Order of two Bloch levels at Z in an orthorhombic lattice with space group Pccm

A particle in the infinite continuum has H = −∇² + V, with

V = −0.3 C₁ − 0.2 C₂ − 0.2 C₃ − 0.2 C₄
C₁ = cos x
C₂ = cos y
C₃ = cos 2z
C₄ = sin x sin y cos z

The coordinates are the phases bᵢ·r of the cell's reciprocal basis, so ∇² = ∂x² + 1.5∂y² + 0.5∂z², with energies in units of ħ²b₁²/2m. Reciprocal vectors G = (h, j, l) have integer entries, and |G|² = h² + 1.5j² + 0.5l².

At Bloch vector k = (0, 0, 1/2), sector A is even under (x, y, z) → (x, −y, −z + π), and odd under (−x, y, −z + π). Sector B is odd under (−x, −y, −z) and (x, y, −z). Bound their lowest levels, E_A and E_B, and Δ = E_B − E_A.

Bounds are rounded outwards (lower ones down, upper ones up). Percentages and bounds on Δ come from the printed numbers.

Term by term V ≥ −(0.3×1 + 0.2×1 + 0.2×1 + 0.2×1) = −0.9, and subdividing the cell proves V ≥ v = −0.701.

Sector A has symmetrized waves of kinetic energy 1.125, 1.625, 2.125, …, of which 19 are needed.

function | kinetic energy t | mean square
f₁ = sin x cos(z/2) + sin x sin(z/2) | 1.125 | 1/2
f₂ = sin y cos(z/2) − sin y sin(z/2) | 1.625 | 1/2
f₃ = sin x cos(3z/2) − sin x sin(3z/2) | 2.125 | 1/2
f₄ = sin(x + y) sin(z/2) + sin(x − y) cos(z/2) | 2.625 | 1/2
f₅ = sin(x + y) cos(z/2) + sin(x − y) sin(z/2) | 2.625 | 1/2
f₆ = sin y cos(3z/2) + sin y sin(3z/2) | 2.625 | 1/2
f₇ = sin(x + y) sin(3z/2) − sin(x − y) cos(3z/2) | 3.625 | 1/2
f₈ = sin(x + y) cos(3z/2) − sin(x − y) sin(3z/2) | 3.625 | 1/2
f₉ = sin 2x cos(z/2) + sin 2x sin(z/2) | 4.125 | 1/2
f₁₀ = sin x cos(5z/2) + sin x sin(5z/2) | 4.125 | 1/2
f₁₁ = sin y cos(5z/2) − sin y sin(5z/2) | 4.625 | 1/2
f₁₂ = sin 2x cos(3z/2) − sin 2x sin(3z/2) | 5.125 | 1/2
f₁₃ = sin(2x + y) sin(z/2) + sin(2x − y) cos(z/2) | 5.625 | 1/2
f₁₄ = sin(2x + y) cos(z/2) + sin(2x − y) sin(z/2) | 5.625 | 1/2
f₁₅ = sin(2x + y) sin(3z/2) − sin(2x − y) cos(3z/2) | 6.625 | 1/2
f₁₆ = sin(2x + y) cos(3z/2) − sin(2x − y) sin(3z/2) | 6.625 | 1/2
f₁₇ = sin x cos(7z/2) − sin x sin(7z/2) | 7.125 | 1/2
f₁₈ = sin(2x + y) sin(5z/2) + sin(2x − y) cos(5z/2) | 8.625 | 1/2
f₁₉ = sin(2x + y) cos(5z/2) + sin(2x − y) sin(5z/2) | 8.625 | 1/2

C₁f₁ = (1/2) f₉
C₂f₁ = (1/2) f₄ + (1/2) f₅
C₃f₁ = (1/2) f₃ + (1/2) f₁₀
C₄f₁ = (1/4) f₂ + (1/4) f₆ + (1/8) f₁₃ − (1/8) f₁₄ − (1/8) f₁₅ − (1/8) f₁₆
Vf₁ = −0.05 f₂ − 0.1 f₃ − 0.1 f₄ − 0.1 f₅ − 0.05 f₆ − 0.15 f₉ − 0.1 f₁₀ − 0.025 f₁₃ + 0.025 f₁₄ + 0.025 f₁₅ + 0.025 f₁₆
C₁f₃ = (1/2) f₁₂
C₂f₃ = −(1/2) f₇ + (1/2) f₈
C₃f₃ = (1/2) f₁ + (1/2) f₁₇
C₄f₃ = (1/4) f₂ + (1/4) f₁₁ + (1/8) f₁₃ − (1/8) f₁₄ + (1/8) f₁₈ − (1/8) f₁₉
Vf₃ = −0.1 f₁ − 0.05 f₂ + 0.1 f₇ − 0.1 f₈ − 0.05 f₁₁ − 0.15 f₁₂ − 0.025 f₁₃ + 0.025 f₁₄ − 0.1 f₁₇ − 0.025 f₁₈ + 0.025 f₁₉

So f₁ has energy θ = 1.125, and squared couplings (after normalization) w₂ = 0.05² = 0.0025, w₃ = 0.1² = 0.01, w₄ = 0.1² = 0.01, w₅ = 0.1² = 0.01, w₆ = 0.05² = 0.0025, w₉ = 0.15² = 0.0225, w₁₀ = 0.1² = 0.01, w₁₃ = 0.025² = 0.000625, w₁₄ = 0.025² = 0.000625, w₁₅ = 0.025² = 0.000625 and w₁₆ = 0.025² = 0.000625. Orthogonal to f₁ and f₃, H ≥ t + v ≥ 1.625 − 0.701 = 0.924. So E = 0.905 is a lower bound if the Schur complement of H − E on f₁ and f₃ is nonnegative. Each other function lowers that by at most the product of its couplings over t + v − E, which leaves 1/2 × [[a, b], [b, c]], with
a = 0.22 − 0.0025/0.019 − 0.0225/1.019 − 0.0325/2.519 − 0.00125/4.019 − 0.00125/5.019 ≥ 0.0528
c = 1.22 − 0.0025/0.019 − 0.02/2.019 − 0.0025/3.019 − 0.0225/3.519 − 0.00125/4.019 − 0.01/5.519 − 0.00125/7.019 ≥ 1.0689
|b| = |−0.1 − 0.0025/0.019 − 0.00125/4.019| ≤ 0.2319
As a > 0 and ac ≥ b², E_A ≥ 0.905. From above, f₁ + u f₃ has energy (1.125 − 0.2 u + 2.125 u²)/(1 + u²), and u = 0.099 gives E_A ≤ 1.116.

Sector B starts at t = 0.125, 1.125, 1.125, …, of which 16 are needed.

function | t | mean square
g₁ = sin(z/2) | 0.125 | 1/2
g₂ = cos x sin(z/2) | 1.125 | 1/4
g₃ = sin(3z/2) | 1.125 | 1/2
g₄ = cos y sin(z/2) | 1.625 | 1/4
g₅ = cos x sin(3z/2) | 2.125 | 1/4
g₆ = cos(x + y) sin(z/2) | 2.625 | 1/4
g₇ = cos(x − y) sin(z/2) | 2.625 | 1/4
g₈ = sin(5z/2) | 3.125 | 1/2
g₉ = cos(x + y) sin(3z/2) | 3.625 | 1/4
g₁₀ = cos(x − y) sin(3z/2) | 3.625 | 1/4
g₁₁ = cos 2x sin(z/2) | 4.125 | 1/4
g₁₂ = cos x sin(5z/2) | 4.125 | 1/4
g₁₃ = cos(2x + y) sin(z/2) | 5.625 | 1/4
g₁₄ = cos(2x − y) sin(z/2) | 5.625 | 1/4
g₁₅ = cos(2x + y) sin(3z/2) | 6.625 | 1/4
g₁₆ = cos(2x − y) sin(3z/2) | 6.625 | 1/4

C₁g₁ = g₂
C₂g₁ = g₄
C₃g₁ = −(1/2) g₃ + (1/2) g₈
C₄g₁ = (1/4) g₆ − (1/4) g₇ − (1/4) g₉ + (1/4) g₁₀
Vg₁ = −0.3 g₂ + 0.1 g₃ − 0.2 g₄ − 0.05 g₆ + 0.05 g₇ − 0.1 g₈ + 0.05 g₉ − 0.05 g₁₀
C₁g₂ = (1/2) g₁ + (1/2) g₁₁
C₂g₂ = (1/2) g₆ + (1/2) g₇
C₃g₂ = −(1/2) g₅ + (1/2) g₁₂
C₄g₂ = (1/8) g₁₃ − (1/8) g₁₄ − (1/8) g₁₅ + (1/8) g₁₆
Vg₂ = −0.15 g₁ + 0.1 g₅ − 0.1 g₆ − 0.1 g₇ − 0.15 g₁₁ − 0.1 g₁₂ − 0.025 g₁₃ + 0.025 g₁₄ + 0.025 g₁₅ − 0.025 g₁₆

Here θ = 0.125, and w₂ = 0.3²/2 = 0.045, w₃ = 0.1² = 0.01, w₄ = 0.2²/2 = 0.02, w₆ = 0.05²/2 = 0.00125, w₇ = 0.05²/2 = 0.00125, w₈ = 0.1² = 0.01, w₉ = 0.05²/2 = 0.00125 and w₁₀ = 0.05²/2 = 0.00125. Keeping g₁ and g₂, with E = 0.028 below 1.125 − 0.701:
a = 0.097 − 0.01/0.396 − 0.02/0.896 − 0.0025/1.896 − 0.01/2.396 − 0.0025/2.896 ≥ 0.043
c = 0.5485 − 0.005/1.396 − 0.01/1.896 − 0.01625/3.396 − 0.000625/4.896 − 0.000625/5.896 ≥ 0.5346
b = −0.15
As a > 0 and ac ≥ b², E_B ≥ 0.028. From above, g₁ + u g₂ has energy (0.125 − 0.3 u + 0.5625 u²)/(1 + 0.5 u²), and u = 0.29 gives E_B ≤ 0.082.

So far −1.088 ≤ Δ ≤ −0.823, which already puts B lower. Now let P project on a sector's n functions of least kinetic energy, listed above or not. Ritz's upper bound ignores the rest. Schur's lower bound keeps the couplings to them, but lowers V to −0.701 among them. Aronszajn's lowers W = V + 0.701 ≥ 0 to WP(PWP)⁻¹PW, and also bounds the second level, which Temple's inequality needs.

sector | n | Ritz (upper) | Schur | Aronszajn | Temple | (upper − best lower)/splitting | time
A | 1 | 1.13 | 0.90 | 0.91 | no bound | 21% | 4 ms
A | 3 | 1.110 | 1.067 | 1.069 | 0.962 | 4.0% | 4 ms
A | 8 | 1.094 | 1.078 | 1.079 | 1.018 | 1.5% | 4 ms
A | 19 | 1.082093 | 1.082015 | 1.082017 | 1.081158 | 0.0074% | 5 ms
A | 44 | 1.0820251 | 1.0820237 | 1.0820238 | 1.0819991 | 0.00013% | 9 ms
B | 1 | 0.13 | −0.03 | −0.01 | −0.18 | 14% | 4 ms
B | 3 | 0.073 | 0.042 | 0.044 | 0.030 | 2.8% | 4 ms
B | 8 | 0.0577 | 0.0522 | 0.0523 | 0.0440 | 0.52% | 4 ms
B | 19 | 0.053354 | 0.053296 | 0.053297 | 0.053023 | 0.0055% | 6 ms
B | 44 | 0.05330252 | 0.05330226 | 0.05330227 | 0.05329997 | 2.4×10⁻⁵% | 9 ms

Hence −1.02872283 ≤ Δ ≤ −1.02872128, and B is lower. Among all the levels at this k (uncertified), E_A is shared by bands 5 and 6 and E_B is shared by bands 1 and 2.

First-order perturbation theory gives Δ = −1. Second order gives 1.125 − 0.0025/0.5 − 0.01/1 − 0.0225/1.5 − 0.0325/3 − 0.00125/4.5 − 0.00125/5.5 ≈ 1.08366 for A, which is provably too high, by about 0.16% of |Δ|. For B it gives 0.125 − 0.055/1 − 0.02/1.5 − 0.0025/2.5 − 0.01/3 − 0.0025/3.5 ≈ 0.05162, which is provably too low, by about 0.16% of |Δ|.

Against E_B ≈ 0.05330, at n = 8 the Ritz value, 0.05765, is 0.00435 too high and the Schur bound, 0.05229, is 0.00101 too low. The omitted part of the state has mean kinetic energy 3.3 and mean potential −0.13 (uncertified), where the bound assumes −0.701. Giving every omitted function the least of their kinetic energies, 3.125, makes the Schur bound 0.05183, which multiplies its error by 1.5. Using the floor −0.9 instead makes the Schur bound 0.05183, which multiplies its error by 1.5.